A wire with eight sharp bends

A hard-walled strip of width 1 has mitred corners. Its centre line comes from infinity, turns 90° left at A, runs 2, turns 45° right at B, runs 2.5, turns 120° right at C, runs 2, turns 30° left at D, runs 1.5, turns 135° left at E, runs 5.5, turns 150° right at F, runs 2.5, turns 45° left at G, runs 1, turns 75° left at H, and goes on for ever. Bound the eigenvalues λₙ of −∇² below the continuum's edge π².

Bounds are rounded outwards (lower ones down, upper ones up), and the sector's radius is rounded down. Gaps and binding energies come from the printed numbers.

A 30° sector of radius 3.863 fits into the outer corner at F, out to the inner corner. The first zero of J₆ is below 9.937, so λ₁ ≤ (9.937/3.863)² ≤ 6.618, which is already below the edge.

Let the two leads start 1/4 beyond the first and last inner corners. Cut each lead off. A hard wall at the cut raises the levels. A Robin wall with the coefficient κ = √(t − ε), where t is that lead's threshold, can only lower any level that lies below the energy ε. With ε at the edge, finite elements (Lehmann–Goerisch from below, Ritz from above) bracket the count:

lead kept, in widths | Robin levels ≥ | hard levels ≤ | count | time
0 | 5.822, 6.942, 7.934, 8.720, 9.107, 10.30 | 5.825, 6.944, 7.937, 9.919 | 3 to 5 | 1.1 s
1/2 | 5.823, 6.941, 7.933, 8.972, 9.289, 10.29 | 5.824, 6.944, 7.936, 9.450, 9.786, 10.40 | 5 | 1.2 s
3/2 | 5.823, 6.942, 7.933, 9.117, 9.411, 10.26 | 5.824, 6.944, 7.936, 9.200, 9.533, 10.33 | 5 | 1.4 s

Putting ε at each level gives the lower bounds below, and trial tails that decay at the rate κ give the upper ones. Binding is the edge minus the upper bound.

n | κ | lower | upper | binding/edge | gap/binding
1 | 2.011 | 5.82334 | 5.82357 | 41.0% | 0.0057%
2 | 1.71 | 6.94268 | 6.94308 | 29.7% | 0.014%
3 | 1.39 | 7.93463 | 7.93550 | 19.6% | 0.045%
4 | 0.8443 | 9.1548 | 9.1562 | 7.23% | 0.20%
5 | 0.6378 | 9.46182 | 9.46260 | 4.12% | 0.19%

So exactly five levels lie below the edge. By the same method, a lone bend has its lowest level in [9.8597, 9.8599] at 30°, [9.8208, 9.8210] at 45°, [9.5159, 9.5166] at 75°, [9.1690, 9.1702] at 90°, [7.9131, 7.9186] at 120°, [6.9769, 6.9784] at 135° and [5.8233, 5.8309] at 150°. So by the upper bounds λ₁ binds 1.00 times as strongly as the sharpest bend alone. The table gives the trial probabilities (uncertified).

n | AB | BC | CD | DE | EF | FG | GH | both ends
1 | <0.1% | <0.1% | <0.1% | <0.1% | 49.8% | 49.8% | 0.4% | <0.1%
2 | <0.1% | 0.4% | 3.8% | 47.1% | 48.7% | <0.1% | <0.1% | <0.1%
3 | 0.2% | 50.2% | 47.8% | 0.7% | 1.1% | <0.1% | <0.1% | <0.1%
4 | 48.7% | 2.4% | 0.2% | <0.1% | <0.1% | <0.1% | <0.1% | 48.7%
5 | <0.1% | <0.1% | <0.1% | <0.1% | 3.0% | 13.6% | 35.4% | 48.0%